Three proposed lower bounds for 4 electrons (2 up, 2 down) in a 2D trap

In the 2D continuum and in oscillator units, 4 electrons (2 up, 2 down) have H = Σ (pᵢ² + rᵢ²)/2 + Σ 3/(4rᵢⱼ), with six pairs. E is the lowest energy.
Test these claims.
(a) Keep 0.7 of the trap with the kinetic energy, which scales the energy without repulsion, 6, and 0.3 with the repulsion, for a classical minimum: E ≥ 6·√0.7 + 0.3^(1/3)·6.75/3^(1/3).
(b) Use 1/r ≥ 3/(2·2.1) − r²/(2·2.1³) and Σ rᵢⱼ² ≤ 4Σ rᵢ², then fill the softened oscillator: E ≥ 6·√(1 − 3/2.1³) + 6.75/2.1.
(c) Use 1/r ≥ 3/(2·2.1) − r²/(2·2.1³). An antisymmetric state of 4 fermions needs 4 quanta, so E ≥ 1 + 7·√(1 − 3/2.1³) + 6.75/2.1.

Final and intermediate bounds are rounded outwards (lower ones down, upper ones up), with their coefficients rounded in the safe direction. Gaps come from the printed bounds.

1. A determinant. Fill the unit oscillator's orbitals, labelled by right and left circular quanta: (0,0) (1,0) for both spins. The pair distribution follows from the form factors ⟨a|e^(ik·r)|b⟩, quoted without e^(−x/2), where x = k²/2. Each mode contributes the Laguerre polynomial Lₙ(y) on the diagonal, and the squared modulus (m!/n!)y^(n−m)[Lₘ^(n−m)(y)]² between m < n quanta, with y = x/2. The squared form factors between different orbitals are x/2 for (0,0)(1,0).
The diagonal form factors sum to 4 − x, whose square is 16 − 8x + x².
Exchange removes the sum of all squared moduli, 2 + x²/4 (each spin).
Halving the rest, Σ⟨e^(ik·rᵢⱼ)⟩ = (6 − 4x + x²/4)e^(−x). By Fourier transformation, xʲe^(−x) adds to ⟨rˢ⟩ the Gaussian's value times (−s/2)(1 − s/2)…(j − 1 − s/2).
In Σ⟨1/rᵢⱼ⟩ the powers of x count as 1, 1/2, 3/4 times √(π/2), which gives (6 − 2 + 3/16)·√(π/2) ≤ 5.2483.
No particle can lose a quantum, so the centre of mass is in its ground state, and the relative motion has the oscillator energy 2 + 3 = 5, half of it kinetic.

2. The upper bound. Stretching only the relative coordinates by t gives ⟨H⟩ ≤ 1 + 5/(2t²) + 5t²/2 + 3.9363/t. At t = 1.18, E ≤ 9.613.

3. A bound that holds. 1/r is convex in r², so 1/r ≥ 3/(2d) − r²/(2d³) for any d > 0, which leaves a solvable oscillator. The sum of rᵢⱼ² is the particle number times the sum of squared distances from the centre of mass, so only the relative modes soften, to a frequency Ω. Here Ω² = 1 − 3/d³ and the constant is 6.75/d. Filling shells, the relative modes give at least 5Ω. At and near the optimized d:
d = 1.8: Ω = √(1 − 3/1.8³) ≥ 0.6968 and E ≥ 1 + 5·0.6968 + 6.75/1.8 = 8.234
d = 2: Ω = √(1 − 3/2³) ≥ 0.7905 and E ≥ 1 + 5·0.7905 + 6.75/2 ≥ 8.327
d = 2.5: Ω = √(1 − 3/2.5³) ≥ 0.8988 and E ≥ 1 + 5·0.8988 + 6.75/2.5 = 8.194

4. The claims.
(a) comes to 8.153 (rounded down), and is sound. The trap is at least Σ rᵢⱼ²/8, and each of the 6 terms 0.3r²/8 + 3/(4r) is bounded by its own minimum.
(b) comes to 8.147 (rounded down), and is sound. It softens the centre of mass too, which step 3 avoids.
(c) comes to 9.969 (rounded down), and is false: the trial state lies at least 0.356 below it. The spatial function is antisymmetric only within the 2 up and the 2 down, which needs two quanta.

Result: 8.327 ≤ E ≤ 9.613. Relative to the trial energy's rise above the free level, 9.613 − 6 = 3.613, the gaps are 35.6% (tangent), 40.4% (claim (a)) and 40.6% (claim (b)).